FH⁸⁺ at a bond length of 0.07: a two-sided bound from Temple's inequality, with a James–Coolidge function

Electrons 1 and 2 move around two fixed nuclei on the z axis: A, of charge 9, at z = −0.035, and B, of charge 1, at z = 0.035. Electron 1's distances from them are a₁ and b₁, electron 2's are a₂ and b₂, u is the distance between the electrons, and ∇ acts on the coordinates of both. E is the ground-state energy. In atomic units, without the constant Coulomb energy between A and B,
  H = −∇²/2 + V, with V = −9/a₁ − 9/a₂ − 1/b₁ − 1/b₂ + 1/u.
The task is to bound E from both sides, without a basis set. Proved bounds are rounded outwards at each step, starting from unrounded values, and the window comes from the printed bounds.

Use the prolate spheroidal coordinates λ₁ = (a₁ + b₁)/0.07 and μ₁ = (a₁ − b₁)/0.07, let p₁ = λ₁² − μ₁², and likewise for electron 2, so that V = 1/u − 2000λ₁/(7p₁) − 2000λ₂/(7p₂) + 1600μ₁/(7p₁) + 1600μ₂/(7p₂). The ground state is unique and positive, so it is a function of λ₁, μ₁, λ₂, μ₂ and u that is symmetric in 1 and 2. With Δ = ∇²,
  |∇λ₁|² = 40000(λ₁² − 1)/(49p₁), |∇μ₁|² = 40000(1 − μ₁²)/(49p₁), |∇u|² = 2, Δλ₁ = 80000λ₁/(49p₁), Δμ₁ = −80000μ₁/(49p₁), Δu = 4/u,
  ∇λ₁·∇u = (λ₁(p₁ − λ₂² − μ₂² + 40000u²/49) + 2λ₂μ₁μ₂)/(2up₁),
  ∇μ₁·∇u = −(μ₁(−p₁ − λ₂² − μ₂² + 40000u²/49) + 2λ₁λ₂μ₂)/(2up₁),
and likewise with 1 and 2 exchanged. The other products of gradients are 0.

Let E₁ be the next level among states of this form. On these states (H − E)(H − E₁) ≥ 0, as no level lies between. For a trial state with mean ⟨H⟩ < E₁ and variance σ² = ⟨H²⟩ − ⟨H⟩², that gives
  ⟨H⟩ − σ²/(E₁ − ⟨H⟩) ≤ E ≤ ⟨H⟩ (Temple's inequality).
E₁ may be replaced by a proved lower bound that is still above ⟨H⟩, but not by a variational estimate, which is too high. So first bound E₁ from below.

Leaving out the repulsion can only lower each level, and leaves sums of two orbital energies. The two orbitals have opposite angular momenta about the axis, and a larger angular momentum costs more. The lowest such state of this form is 1σ², and every other is at least as high as 1σ2σ or 1π².

To bound the orbital energies from below, let T = (k² − ∇²)/2 for one electron, and let −U be its attraction to the nuclei. By the Birman–Schwinger principle, it has as many levels below −k²/2 as kT⁻¹U has eigenvalues above k. For one nucleus of charge Z, that operator's eigenvalues are Z/n, and its eigenfunctions are the Sturmians of shell n, which are hydrogen-like orbitals that all have the exponent k. Keep the shells n ≤ N on each nucleus, and raise its other eigenvalues to Z/(N + 1). The result is the constant 10/(N + 1) plus an operator of finite rank, whose eigenvalues come from the Sturmians' overlaps, such as (1 + kR) exp(−kR) for two 1s Sturmians a distance R apart. Solving for k, separately for each parity in x and y, gives these lower bounds:
  orbital | N = 1 | N = 2 | N = 3
  1σ | −48.71 | −48.57 | −48.53
  2σ | −12.73 | −12.59 | −12.58
  1π | −12.51 | −12.48 | −12.48
Those for N = 3 were verified in interval arithmetic. They give −61.11 for 1σ2σ and −24.96 for 1π², which proves E₁ ≥ −61.11.

Now take ψ = P exp(−S), with P a polynomial and S = α(λ₁ + λ₂) + β(μ₁ + μ₂). Then
  Hψ = (WP + ∇S·∇P − ΔP/2) exp(−S), with W = V + ΔS/2 − |∇S|²/2.
If every term of P has a factor 1 + u/2 or u², the pole 1/u cancels. The variance is the mean square of Hψ/ψ − ⟨H⟩, the deviation of the local energy. The tables of regions show where that is large, but do not steer the search. Each round screens the unused terms in a fixed list of 46, with rough integrals and exponents. It shortlists the three that look best and, at random, up to three that look poorer, optimizes these more accurately, and keeps whichever gives the least σ². From round 4 on, it also keeps the runner-up, not counting near-ties, if that cuts σ² by a further 12% or so. For each state that is kept, P is optimized again after S is rounded. These rounds are only computed, and the last state is then treated rigorously.

Start with S = 0.341(λ₁ + λ₂) + 0.284(μ₁ + μ₂) and P = 1 + u/2.
Then ⟨H⟩ ≈ −91.03 and σ² ≈ 7.1. Temple's correction is about 7.1/30 ≈ 0.24.

Round 1. Of five regions, which may overlap, these have the largest shares of the variance:
  region | probability | share of σ² | mean deviation there
  u < 0.1 | 10% | 23% | −2.1
  an electron within 0.05 of a nucleus | 19% | 47% | within ±0.05
  μ₁μ₂ > 0.4 | 13% | 26% | −2.5
With the parameters that minimize σ² for each shortlisted term:
  term | its coefficient | ⟨H⟩ | σ²
  (1 + u/2)(λ₁μ₂² + λ₂μ₁²) | 0.00090 | −91.03 | 5.24
  u²(λ₁²μ₁ + λ₂²μ₂) | no gain (meaning under about 1%)
  u² | −0.45 | −91.04 | 4.57
One more, within 2% of the best, is left out of the table.
Keep u². Rounded, S = 0.339(λ₁ + λ₂) + 0.284(μ₁ + μ₂) and P = 1 + u/2 − 0.4u².
Then ⟨H⟩ ≈ −91.04 and σ² ≈ 4.6. Temple's correction is about 4.6/30 ≈ 0.15.

Round 2. Of five regions, which may overlap, these have the largest shares of the variance:
  region | probability | share of σ² | mean deviation there
  u < 0.1 | 10% | 23% | −0.8
  an electron within 0.05 of a nucleus | 19% | 70% | −0.2
  μ₁μ₂ > 0.4 | 13% | 24% | −1.3
With the parameters that minimize σ² for each shortlisted term:
  term | its coefficient | ⟨H⟩ | σ²
  (1 + u/2)(λ₁μ₁² + λ₂μ₂²) | 0.0039 | −91.04 | 2.50
  (1 + u/2)(λ₁μ₂² + λ₂μ₁²) | 0.00099 | −91.05 | 2.28
  u³(λ₁μ₂ + λ₂μ₁) | no gain
  (1 + u/2)(μ₁² + μ₂²) | 0.0066 | −91.05 | 1.41
  (1 + u/2)(μ₁²μ₂ + μ₁μ₂²) | −0.0031 | −91.04 | 4.20
  u³(μ₁³ + μ₂³) | no gain
Keep (1 + u/2)(μ₁² + μ₂²). Rounded, S = 0.337(λ₁ + λ₂) + 0.281(μ₁ + μ₂) and P = (1 + u/2)(1 + 0.007(μ₁² + μ₂²)) − 0.5u².
Then ⟨H⟩ ≈ −91.05 and σ² ≈ 1.4. Temple's correction is about 1.4/30 ≈ 0.047.

Round 3. Of five regions, which may overlap, these have the largest shares of the variance:
  region | probability | share of σ² | mean deviation there
  u < 0.1 | 10% | 20% | −1.0
  an electron within 0.05 of a nucleus | 19% | 34% | −0.4
  an electron over 0.3 from both nuclei | 13% | 23% | −1.2
With the parameters that minimize σ² for each shortlisted term:
  term | its coefficient | ⟨H⟩ | σ²
  (1 + u/2)(μ₁ + μ₂) | no gain
  (1 + u/2)(λ₁²μ₂ + λ₂²μ₁) | no gain
  (1 + u/2)(λ₁³ + λ₂³) | 0.000030 | −91.06 | 1.02
  μ₁μ₂u³ | no gain
  (1 + u/2)(λ₁² + λ₂²) | 0.00047 | −91.06 | 1.06
  u³ | 0.64 | −91.05 | 0.990
Keep u³. Rounded, S = 0.337(λ₁ + λ₂) + 0.281(μ₁ + μ₂) and P = (1 + u/2)(1 + 0.007(μ₁² + μ₂²)) − 0.8u² + 0.6u³.
Then ⟨H⟩ ≈ −91.05 and σ² ≈ 1.0. Temple's correction is about 1.0/30 ≈ 0.033.

Round 4. Of five regions, which may overlap, these have the largest shares of the variance:
  region | probability | share of σ² | mean deviation there
  an electron within 0.05 of a nucleus | 19% | 41% | −0.2
  an electron over 0.3 from both nuclei | 13% | 25% | −1.1
  μ₁μ₂ > 0.4 | 14% | 18% | 0.1
With the parameters that minimize σ² for each shortlisted term:
  term | its coefficient | ⟨H⟩ | σ²
  λ₁λ₂(1 + u/2) | −0.00035 | −91.054 | 0.842
  u²(λ₁²μ₁ + λ₂²μ₂) | no gain
  (1 + u/2)(λ₁² + λ₂²) | 0.00038 | −91.056 | 0.802
  (1 + u/2)(λ₁μ₂² + λ₂μ₁²) | no gain
One more, within 2% of the best, is left out of the table.
The table's best two together give σ² ≈ 0.655.
Keep (1 + u/2)(λ₁² + λ₂²) and λ₁λ₂(1 + u/2). Rounded, S = 0.336(λ₁ + λ₂) + 0.281(μ₁ + μ₂) and P = (1 + u/2)(1 + 0.007(μ₁² + μ₂²) + 0.0003(λ₁² + λ₂²) − 0.0004λ₁λ₂) − 0.9u² + 0.7u³.
Then ⟨H⟩ ≈ −91.057 and σ² ≈ 0.68. Temple's correction is about 0.68/30 ≈ 0.023.

Round 5. Of five regions, which may overlap, these have the largest shares of the variance:
  region | probability | share of σ² | mean deviation there
  u < 0.1 | 10% | 21% | −0.2
  an electron within 0.05 of a nucleus | 19% | 44% | −0.2
  μ₁μ₂ > 0.4 | 14% | 22% | 0.2
With the parameters that minimize σ² for each shortlisted term:
  term | its coefficient | ⟨H⟩ | σ²
  (1 + u/2)(λ₁μ₂² + λ₂μ₁²) | −0.00012 | −91.058 | 0.646
  u²(μ₁ + μ₂) | no gain
  u²(λ₁ + λ₂) | 0.016 | −91.058 | 0.614
  (1 + u/2)(λ₁μ₁ + λ₂μ₂) | 0.0011 | −91.058 | 0.609
  (1 + u/2)(μ₁²μ₂ + μ₁μ₂²) | −0.00062 | −91.058 | 0.645
  u⁴ | −0.90 | −91.058 | 0.573
Keep u⁴. Rounded, S = 0.336(λ₁ + λ₂) + 0.281(μ₁ + μ₂) and P = (1 + u/2)(1 + 0.0065(μ₁² + μ₂²) + 0.00032(λ₁² + λ₂²) − 0.0004λ₁λ₂) − 1.1u² + 1.52u³ − 0.9u⁴.
Then ⟨H⟩ ≈ −91.058 and σ² ≈ 0.59. Temple's correction is about 0.59/30 ≈ 0.020.

Round 6. With the parameters that minimize σ² for each shortlisted term:
  term | its coefficient | ⟨H⟩ | σ²
  (1 + u/2)(λ₁³ + λ₂³) | 0.000011 | −91.058 | 0.565
  u³(μ₁³ + μ₂³) | 0.012 | −91.058 | 0.565
  (1 + u/2)(λ₁μ₁ + λ₂μ₂) | 0.0010 | −91.059 | 0.527
  λ₁λ₂u² | 0.0018 | −91.058 | 0.517
  u²(λ₁ + λ₂) | 0.025 | −91.058 | 0.495
Keep u²(λ₁ + λ₂). Rounded, S = 0.335(λ₁ + λ₂) + 0.281(μ₁ + μ₂) and P = (1 + u/2)(1 + 0.0066(μ₁² + μ₂²) + 0.0002(λ₁² + λ₂²) − 0.0007λ₁λ₂) − 1.15u² + 1.2u³ − u⁴ + 0.023u²(λ₁ + λ₂).
Then ⟨H⟩ ≈ −91.058 and σ² ≈ 0.50. Temple's correction is about 0.50/30 ≈ 0.017.

Round 7. Of five regions, which may overlap, these have the largest shares of the variance:
  region | probability | share of σ² | mean deviation there
  u < 0.1 | 10% | 20% | within ±0.05
  an electron within 0.05 of a nucleus | 19% | 49% | −0.1
  μ₁μ₂ > 0.4 | 14% | 23% | 0.2
With the parameters that minimize σ² for each shortlisted term:
  term | its coefficient | ⟨H⟩ | σ²
  u²(μ₁²μ₂ + μ₁μ₂²) | no gain
  (1 + u/2)(λ₁²μ₁ + λ₂²μ₂) | 0.00010 | −91.059 | 0.474
  u²(λ₁² + λ₂²) | −0.0015 | −91.058 | 0.448
One more, within 2% of the best, is left out of the table.
Keep u²(λ₁² + λ₂²). Rounded, S = 0.335(λ₁ + λ₂) + 0.281(μ₁ + μ₂) and P = (1 + u/2)(1 + 0.0066(μ₁² + μ₂²) + 0.0003(λ₁² + λ₂²) − 0.0008λ₁λ₂) − 1.2u² + u³ − 0.6u⁴ + 0.038u²(λ₁ + λ₂) − 0.0014u²(λ₁² + λ₂²).
Then ⟨H⟩ ≈ −91.058 and σ² ≈ 0.46. Temple's correction is about 0.46/30 ≈ 0.015.

Round 8. With the parameters that minimize σ² for each shortlisted term:
  term | its coefficient | ⟨H⟩ | σ²
  (1 + u/2)(λ₁³ + λ₂³) | 0.000032 | −91.059 | 0.399
  (1 + u/2)(μ₁³ + μ₂³) | 0.00056 | −91.058 | 0.430
  (1 + u/2)(λ₁²μ₂ + λ₂²μ₁) | no gain
  u³(λ₁ + λ₂) | no gain
One more, within 2% of the best, is left out of the table.
Keep (1 + u/2)(λ₁³ + λ₂³). Rounded, S = 0.334(λ₁ + λ₂) + 0.281(μ₁ + μ₂) and P = (1 + u/2)(1 + 0.0066(μ₁² + μ₂²) − 0.00007(λ₁² + λ₂²) − 0.0008λ₁λ₂ + 0.000032(λ₁³ + λ₂³)) − 1.2u² + 0.8u³ − 0.2u⁴ + 0.047u²(λ₁ + λ₂) − 0.0028u²(λ₁² + λ₂²).
Then ⟨H⟩ ≈ −91.058 and σ² ≈ 0.41. Temple's correction is about 0.41/30 ≈ 0.014.

Round 9. Of five regions, which may overlap, these have the largest shares of the variance:
  region | probability | share of σ² | mean deviation there
  u < 0.1 | 10% | 24% | within ±0.05
  an electron within 0.05 of a nucleus | 19% | 48% | −0.1
  μ₁μ₂ > 0.4 | 14% | 21% | 0.3
With the parameters that minimize σ² for each shortlisted term:
  term | its coefficient | ⟨H⟩ | σ²
  u³(λ₁ + λ₂) | no gain
  (1 + u/2)(μ₁³ + μ₂³) | 0.00043 | −91.059 | 0.381
  u⁴(μ₁ + μ₂) | no gain
  (1 + u/2)(λ₁²μ₁ + λ₂²μ₂) | 0.000094 | −91.059 | 0.381
  (1 + u/2)(λ₁μ₁ + λ₂μ₂) | 0.0011 | −91.059 | 0.354
Keep (1 + u/2)(λ₁μ₁ + λ₂μ₂). Rounded, S = 0.334(λ₁ + λ₂) + 0.281(μ₁ + μ₂) and P = (1 + u/2)(1 + 0.007(μ₁² + μ₂²) − 0.00004(λ₁² + λ₂²) − 0.0008λ₁λ₂ + 0.00003(λ₁³ + λ₂³) + 0.001(λ₁μ₁ + λ₂μ₂)) − 1.2u² + 0.8u³ − 0.2u⁴ + 0.046u²(λ₁ + λ₂) − 0.0027u²(λ₁² + λ₂²).
Then ⟨H⟩ ≈ −91.059 and σ² ≈ 0.36. Temple's correction is about 0.36/30 ≈ 0.012.

Round 10. With the parameters that minimize σ² for each shortlisted term:
  term | its coefficient | ⟨H⟩ | σ²
  (1 + u/2)(λ₁λ₂μ₁ + λ₁λ₂μ₂) | −0.00012 | −91.060 | 0.324
  (1 + u/2)(μ₁²μ₂ + μ₁μ₂²) | no gain
  u²(μ₁³ + μ₂³) | 0.0069 | −91.059 | 0.338
One more, within 2% of the best, is left out of the table.
Keep (1 + u/2)(λ₁λ₂μ₁ + λ₁λ₂μ₂). Rounded, S = 0.334(λ₁ + λ₂) + 0.281(μ₁ + μ₂) and P = (1 + u/2)(1 + 0.007(μ₁² + μ₂²) − 0.00003(λ₁² + λ₂²) − 0.0008λ₁λ₂ + 0.00003(λ₁³ + λ₂³) + 0.0016(λ₁μ₁ + λ₂μ₂) − 0.0001(λ₁λ₂μ₁ + λ₁λ₂μ₂)) − 1.2u² + 0.84u³ − 0.23u⁴ + 0.046u²(λ₁ + λ₂) − 0.0027u²(λ₁² + λ₂²).
Then ⟨H⟩ ≈ −91.059 and σ² ≈ 0.33. Temple's correction is about 0.33/30 ≈ 0.011.

Round 11. Of five regions, which may overlap, these have the largest shares of the variance:
  region | probability | share of σ² | mean deviation there
  u < 0.1 | 10% | 24% | −0.1
  an electron within 0.05 of a nucleus | 19% | 50% | −0.1
  μ₁μ₂ > 0.4 | 13% | 21% | 0.1
With the parameters that minimize σ² for each shortlisted term:
  term | its coefficient | ⟨H⟩ | σ²
  (1 + u/2)(λ₁μ₂² + λ₂μ₁²) | −0.00015 | −91.060 | 0.310
  (1 + u/2)(λ₁²λ₂ + λ₁λ₂²) | −0.000012 | −91.060 | 0.317
  u²(μ₁³ + μ₂³) | 0.0086 | −91.060 | 0.304
  (1 + u/2)(μ₁³ + μ₂³) | 0.00067 | −91.060 | 0.296
Keep (1 + u/2)(μ₁³ + μ₂³). Rounded, S = 0.333(λ₁ + λ₂) + 0.282(μ₁ + μ₂) and P = (1 + u/2)(1 + 0.007(μ₁² + μ₂²) − 0.00014(λ₁² + λ₂²) − 0.00095λ₁λ₂ + 0.00004(λ₁³ + λ₂³) + 0.002(λ₁μ₁ + λ₂μ₂) − 0.00013(λ₁λ₂μ₁ + λ₁λ₂μ₂) + 0.0007(μ₁³ + μ₂³)) − 1.2u² + 0.8u³ − 0.2u⁴ + 0.05u²(λ₁ + λ₂) − 0.003u²(λ₁² + λ₂²).
Then ⟨H⟩ ≈ −91.059 and σ² ≈ 0.31. Temple's correction is about 0.31/30 ≈ 0.010.

Round 12. With the parameters that minimize σ² for each shortlisted term:
  term | its coefficient | ⟨H⟩ | σ²
  u²(μ₁² + μ₂²) | −0.011 | −91.060 | 0.279
  u²(λ₁²μ₂ + λ₂²μ₁) | no gain
  u³(μ₁³ + μ₂³) | no gain
  u²(λ₁μ₂² + λ₂μ₁²) | −0.00068 | −91.060 | 0.286
One more, within 2% of the best, is left out of the table.
Keep u²(μ₁² + μ₂²). Rounded, S = 0.333(λ₁ + λ₂) + 0.282(μ₁ + μ₂) and P = (1 + u/2)(1 + 0.0074(μ₁² + μ₂²) − 0.0001(λ₁² + λ₂²) − 0.001λ₁λ₂ + 0.000033(λ₁³ + λ₂³) + 0.0019(λ₁μ₁ + λ₂μ₂) − 0.00014(λ₁λ₂μ₁ + λ₁λ₂μ₂) + 0.0007(μ₁³ + μ₂³)) − 1.2u² + 0.86u³ − 0.2u⁴ + 0.049u²(λ₁ + λ₂) − 0.003u²(λ₁² + λ₂²) − 0.012u²(μ₁² + μ₂²).
Then ⟨H⟩ ≈ −91.059 and σ² ≈ 0.29. Temple's correction is about 0.29/30 ≈ 0.0097.
In one more round, the best shortlisted term cuts σ² by less than 4%, so stop here.

For the last state kept, Neumann's expansion of 1/u reduces the integrals to one dimension, where they were enclosed in interval arithmetic. One term of (Hψ)² has a factor 1/u², which that expansion can't treat. It is the square of a vector's component along the line between the electrons, and where they are close it was bounded by the whole vector's square, which adds a little to the variance. The result is ⟨H⟩ ≈ −91.059285 and σ² ≤ 0.296. Temple's correction is at most 0.296/29.9 ≤ 0.00990, which proves −91.06919 ≤ E ≤ −91.05928, a window of 0.0099.